Hydrogen in a lens-shaped cavity and an electric field

Hard paraboloids keep an electron to r + z < 3 and r − z < 4, with H = −½∇² − 1/r + z, in atomic units. Enclose E, the lowest level with L_z = 0, in the 3D continuum.

Bounds are rounded outwards (lower ones down, upper ones up), as are the least and greatest ratios before they are added. Gaps come from the printed numbers.

The cavity runs from z = −2 to 1.5, so the free atom gives E ≥ −0.5 − 2.

With ξ = r + z, η = r − z and ψ = f(ξ)g(η), r(H − ε)ψ/ψ = α(ξ) + β(η) − 1, where
  αf = −ξf″ − f′ + (0.25ξ² − ½εξ)f,
  βg = −ηg″ − g′ + (−0.25η² − ½εη)g.
For positive f and g that vanish at the wall, min α + min β ≥ 1 proves E ≥ ε, and max α + max β ≤ 1 proves E ≤ ε, since (H − ε)ψ/ψ then has one sign (Barta). Put ξ = 3t in f and η = 4t in g, with derivatives in t from now on. When a quotient's numerator and denominator are expanded in t^j(1 − t)^(n − j), it is a weighted mean of the ratios of their coefficients.

At ε = −0.7:
  3αf = −t f″ − f′ + (3.15t + 6.75t²)f, and a finite α needs f″(1) = −f′(1),
  f = (1 − t)(6 − 7t + 3t²) = 6 − 13t + 10t² − 3t³,
  α = (13 − 8.1t + 18.45t² − 37.8t³ + 20.25t⁴)/[3(6 − 7t + 3t²)],
  with ratios 13/18 ≈ 0.722, 43.9/51 ≈ 0.861, 72.15/54 ≈ 1.336, 26.8/27 ≈ 0.993, 5.8/6 ≈ 0.967.
  βg = −0.25t g″ − 0.25g′ + (1.4t − 4t²)g, and a finite β needs g″(1) = −g′(1),
  g = (1 − t)(5 − t + 8t² − 8t³ + 6t⁴ − 6t⁵ + 2t⁶) = 5 − 6t + 9t² − 16t³ + 14t⁴ − 12t⁵ + 8t⁶ − 2t⁷,
  β = (1.5 − ½t + 7.1t² − 12.3t³ + 4.3t⁴ + 15.9t⁵ − 32.4t⁶ + 26.8t⁷ − 8t⁸)/(5 − t + 8t² − 8t³ + 6t⁴ − 6t⁵ + 2t⁶),
  with ratios 1.5/5 ≈ 0.300, 11.5/39 ≈ 0.295, 45.6/141 ≈ 0.323, 103.8/299 ≈ 0.347, 136.8/401 ≈ 0.341, 118.6/343 ≈ 0.346, 56.1/179 ≈ 0.313, 16.5/51 ≈ 0.324, 2.4/6 ≈ 0.400.
Since 0.72 + 0.29 > 1, E ≥ −0.7.

At ε = −0.4:
  3αf = −t f″ − f′ + (1.8t + 6.75t²)f,
  f = (1 − t)(7 − 10t + 6t² − t³) = 7 − 17t + 16t² − 7t³ + t⁴,
  α = (17 − 34.4t + 45.25t² − 56.7t³ + 38.7t⁴ − 6.75t⁵)/[3(7 − 10t + 6t² − t³)],
  with ratios 17/21 ≈ 0.8095, 50.6/75 ≈ 0.6747, 77.65/108 ≈ 0.7190, 42.65/81 ≈ 0.5265, 8.45/33 ≈ 0.2561, 3.1/6 ≈ 0.5167.
  βg = −0.25t g″ − 0.25g′ + (0.8t − 4t²)g,
  g = (1 − t)(4 + t + 5t² − 2t³ − 4t⁵ + 2t⁶) = 4 − 3t + 4t² − 7t³ + 2t⁴ − 4t⁵ + 6t⁶ − 2t⁷,
  β = (0.75 − 0.05t − 2.7t² + 4.5t³ + 7.9t⁴ − 16.5t⁵ − 3.2t⁶ + 17.6t⁷ − 8t⁸)/(4 + t + 5t² − 2t³ − 4t⁵ + 2t⁶),
  with ratios 0.75/4 ≈ 0.1875, 5.95/33 ≈ 0.1803, 17.95/124 ≈ 0.1448, 29.25/273 ≈ 0.1071, 40.65/380 ≈ 0.1070, 46.35/335 ≈ 0.1384, 19.15/178 ≈ 0.1076, 5.25/51 ≈ 0.1029, 0.3/6 ≈ 0.0500.
Since 0.810 + 0.188 < 1, E ≤ −0.4.

Polynomials fitted to flatten α and β do better, and are checked exactly. Numerical solutions guide the fits and each ε. The ranges are taken at ε ≈ E, and gaps are relative to the free level's binding 1/2. Degree 2 gave no enclosure.
degree | range of α | range of β | lower | upper | relative gap | seconds
3 | 0.21 | 2.4 | −3.2 | 0.1 | 6.6 | 0.1
4 | 0.064 | 0.11 | −0.66 | −0.41 | 0.50 | 0.1
6 | 0.0027 | 0.020 | −0.544 | −0.515 | 0.058 | 0.09
8 | 6.9e-5 | 5.9e-4 | −0.52995 | −0.52914 | 0.0016 | 0.1
11 | 7.0e-8 | 1.9e-6 | −0.5295431 | −0.5295407 | 4.8e-6 | 0.1
15 | 1.1e-12 | 4.1e-10 | −0.52954189441 | −0.52954189390 | 1.0e-9 | 0.2
α and β approach the separation constants 0.7773 and 0.2227 (uncertified).

Varying the coefficient of z:
coefficient of z | lower | upper
−1 | −0.19118 | −0.19117
0 | −0.21170 | −0.21169
1 | −0.52955 | −0.52954
2 | −1.15498 | −1.15497
E is concave in that coefficient, so at 1 the chords give −0.63 ≤ ⟨z⟩ ≤ −0.31.